Relaxation rate of a birth–death process with saturating self-activation

A count n = 0, 1, 2, … rises by one at rate b(n) = 16 + 4n/(n + 3) (inflow + saturating self-activation) and falls by one at rate d(n) = 0.2n(n + 3) + 2n²/(n² + 9) (recombination with an excess partner + sigmoidal predation). Bound the generator's gap Δ, with no cut-off on n.

Bounds are rounded outwards (lower ones down, upper ones up), and the constant B in Hardy's inequality is rounded up. Percentages come from the printed bounds.

For any observable f, the differences f(n+1) − f(n) decay under a tridiagonal matrix whose row n is −d(n), a(n) = b(n) + d(n+1), −b(n+1). Constants drop out, so its lowest level is Δ. A positive trial vector with successive ratios v(n) gives Chen's Barta-type bound Δ ≥ inf κ(n), κ = a(n) − d(n)/v(n−1) − b(n+1)v(n).
With v = 1, κ = (2n⁷ + 22n⁶ + 126n⁵ + 470n⁴ + 1648n³ + 3678n² + 7254n)/[5(n + 3)(n + 4)(n² + 9)(n² + 2n + 10)], and runs 0, 66/65, 103/65, 1.99, 2.38, 2.76, …. Its least value is at n = 0, and gives no bound.

From π(n+1)/π(n) = b(n)/d(n+1), the equilibrium π runs 0.000049, 0.00078, 0.0051, 0.020, 0.051, 0.099, 0.147, 0.175, 0.170, 0.137, 0.094, 0.055, 0.028, 0.012, 0.0047, …, with median 8. Hardy's inequality gives Δ ≥ 1/(4B), where B is the largest product of a tail's probability and the resistance Σ1/(πb) between it and the median. From the unrounded π, the largest on each side are 0.322 × 0.668 for n ≤ 6 and 0.195 × 0.694 for n ≥ 10. So Δ ≥ 1/(4 × 0.216) ≥ 1.15.

To force κ ≥ x, take p(n) = b(n+1)v(n) from the pivots p(n) = a(n) − x − b(n)d(n)/p(n−1). Long values of b, d and a are shown to five digits, but used unrounded:
n | b | d | a | p at x = 3.59, rounded down | at 3.6, up
0 | 16 | 0 | 17 | 13.41 | 13.4
1 | 17 | 1 | 255/13 | 14.757 | 14.747
2 | 17.6 | 34/13 | 22.2 | 15.49 | 15.479
3 | 18 | 4.6 | 24.88 | 15.944 | 15.931
4 | 128/7 | 6.88 | 3303/119 | 16.275 | 16.26
5 | 18.5 | 161/17 | 30.9 | 16.544 | 16.525
6 | 56/3 | 12.4 | 2989/87 | 16.775 | 16.75
7 | 18.8 | 455/29 | 38.153 | 16.979 | 16.944
8 | 208/11 | 7064/365 | 2327/55 | 17.165 | 17.112
9 | 19 | 23.4 | 5105/109 | 17.343 | 17.254
10 | 248/13 | 3034/109 | 3363/65 | 17.53 | 17.363
11 | 134/7 | 2123/65 | 6786/119 | 17.768 | 17.416
12 | 19.2 | 644/17 | 62.699 | 18.173 | 17.337
13 | 19.25 | 43.499 | 68.762 | 19.095 | 16.864
14 | 328/17 | 2030/41 | 75.217 | 21.598 | 14.971
15 | 58/3 | 727/13 | 82.065 | – | 6.2472
16 | 368/19 | 62.732 | 89.308 | – | −108.78
As p(14) ≥ b(15), continue with v = 1. Then κ(15 + j) − 3.59 ≥ (40j⁷ + 4281j⁶ + 195579j⁵ + 4938295j⁴ + 74307585j³ + 664839114j² + 3264374286j + 6752253420)/[100(j + 19)(j + 18)(j² + 32j + 265)(j² + 30j + 234)] ≥ 0, so Δ ≥ 3.59. The pivot −108.78 shows that a finite block has a level at or below 3.6, so Δ ≤ 3.6.

The same two tests, with x optimized:
pivots kept | tail v | Δ ≥ | Δ ≤ | width over the best upper bound | seconds
3 | 1 | 1.49 | 11.9 | 289% | 0.4
6 | 1 | 2.51 | 7.33 | 134% | 0.4
9 | 1 | 3.24 | 4.82 | 44% | 0.4
11 | 1 | 3.49 | 4.03 | 15% | 0.4
14 | 1 | 3.5897 | 3.638 | 1.3% | 0.4
17 | 1 | 3.59588 | 3.5974 | 0.042% | 0.4
20 | 1 | 3.59602 | 3.59605 | <0.001% | 0.4

So 3.59602 ≤ Δ ≤ 3.59605, a width of under 0.001% of the upper bound. Hardy reaches 32% of that bound. The test function n has ⟨b⟩/Var n ≈ 18.8/5.08, about 1.03 times that bound (uncertified).